The one-dimensional exponential model of H–He–H

Four electrons on a continuous line repel by w(r) = exp(−r/2), in atomic units. Fixed nuclei of charges 1, 2 and 1 at x = −3.5, 0.5 and 3.5 attract each with v(x) = −exp(−|x + 3.5|/2) − 2 exp(−|x − 0.5|/2) − exp(−|x − 3.5|/2). E is the lowest singlet, and E′ the lowest triplet. Nuclear repulsion is not included.

Bounds, including those on v and orbital energies, are rounded outwards (lower ones down, upper ones up). Gaps come from the printed numbers.

Cutting the line at ±13 with Neumann conditions can only lower E, and v ≥ −0.013 outside. With one, two, three or four electrons out there, their repulsion dropped and the rest bounded as below, the energy is at least −3.450 − 0.013 = −3.463, −2.809 − 2 × 0.013 = −2.835, −1.702 − 3 × 0.013 = −1.741 or −4 × 0.013 = −0.052. So a lower bound for |x| < 13 holds on the whole line, up to −3.463.

At the nuclei, v(−3.5) = −1 − 2 exp(−2) − exp(−3.5) = −1.301, v(0.5) = −exp(−2) − 2 − exp(−1.5) = −2.358 and v(3.5) = −exp(−3.5) − 2 exp(−1.5) − 1 = −1.476. Inside the cuts, orbitals 1 to 6 have energies of at least −1.702, −1.161, −0.959, −0.695, −0.410, −0.211. Dropping w gives E ≥ −2 × 1.702 − 2 × 1.161 = −5.726.

A preliminary trial state gives E ≤ −3.85. Bazley's inequality w ≥ P[P(w + c)⁻¹P]⁻¹P − c holds for any projection P and shift c > 0. If P keeps the orbital products with energy under the cutoff −3.85 + 6c, all others stay at or above −3.85, and a finite matrix gives the bound. Projected singly, the pairs in the orbitals (1,1,2,2), even or odd under exchange, would trade means for harmonic means:
pair | number | ⟨w⟩ | 1/⟨1/(w + 0.02)⟩ − 0.02
(1,1) even | 1 | 0.646 | 0.551
(1,2) odd | 3 | 0.402 − 0.080 ≈ 0.322 | 0.243
(1,2) even | 1 | 0.402 + 0.080 ≈ 0.482 | 0.342
(2,2) even | 1 | 0.417 | 0.200
First order is about −5.726 + 0.646 + 3 × 0.322 + 0.482 + 0.417 ≈ −3.215. The cutoff −3.73 keeps 74 singlets and gives −3.892. The best trial state's main configurations in the first eight orbitals have these uncertified weights.
orbitals | energy | in that matrix's lowest state | in the best trial state
(1,1,2,4) | −2 × 1.702 − 1.161 − 0.695 = −5.260 | 0.2668 | 0.2633
(1,1,2,3) | −2 × 1.702 − 1.161 − 0.959 = −5.524 | 0.2069 | 0.2078
(1,1,2,2) | −2 × 1.702 − 2 × 1.161 = −5.726 | 0.1715 | 0.1765
(1,1,3,3) | −2 × 1.702 − 2 × 0.959 = −5.322 | 0.1694 | 0.1566
(1,1,3,5) | −2 × 1.702 − 0.959 − 0.410 = −4.773 | 0.0646 | 0.0629
(1,1,4,4) | −2 × 1.702 − 2 × 0.695 = −4.794 | 0.0511 | 0.0477
(1,1,2,6) | −2 × 1.702 − 1.161 − 0.211 = −4.776 | 0.0151 | 0.0145
all others | – | 0.0546 | 0.0707

Rayleigh–Ritz with walls at ±13 gives upper bounds, and gaps are relative to w's effect, 1.87.
c | cutoff | Neumann states | lower | upper | gap | time
0.02 | −3.73 | 74 | −3.892 | −3.846 | 2.5% | 0.10 s
0.15 | −2.95 | 240 | −3.867 | −3.852 | 0.80% | 0.19 s
0.3 | −2.05 | 715 | −3.8606 | −3.8546 | 0.32% | 0.59 s
So −3.8606 ≤ E ≤ −3.8546. Removing electrons in turn (the least spin is lowest, by Lieb–Mattis) leaves [H–He–H]⁺ in [−3.4492, −3.4478], costing 0.4054 to 0.4128, then [H–He–H]²⁺ in [−2.80811, −2.80804], costing 0.63969 to 0.64116, then [H–He–H]³⁺ in [−1.70134, −1.70133], costing 1.10670 to 1.10678.

The same method encloses the other state.
state | bound without w (inside the cuts) | main orbitals and weight | lower | upper | minus E
lowest triplet | −5.524 | (1,1,2,3), 56% | −3.8520 | −3.8458 | [0.0026, 0.0148]

Moving the three nuclei gives:
spacings | nuclear repulsion | that plus E | E′ − E (≥ 0 by Lieb–Mattis)
3, 2 | 2w(2) + 2w(3) + w(5) = 1.2641 | [−3.0930, −3.0866] | [0.0607, 0.0791]
3.5, 2.5 | 2w(2.5) + 2w(3.5) + w(6) = 0.9703 | [−3.1056, −3.0997] | [0.0190, 0.0359]
4, 3 | 2w(3) + 2w(4) + w(7) = 0.74713 | [−3.1135, −3.1074] | [0.0026, 0.0148]
4.5, 3.5 | 2w(3.5) + 2w(4.5) + w(8) = 0.5767 | [−3.125, −3.113] | [0, 0.013]
5.5, 4.5 | 2w(4.5) + 2w(5.5) + w(10) = 0.3454 | [−3.133, −3.121] | [0, 0.012]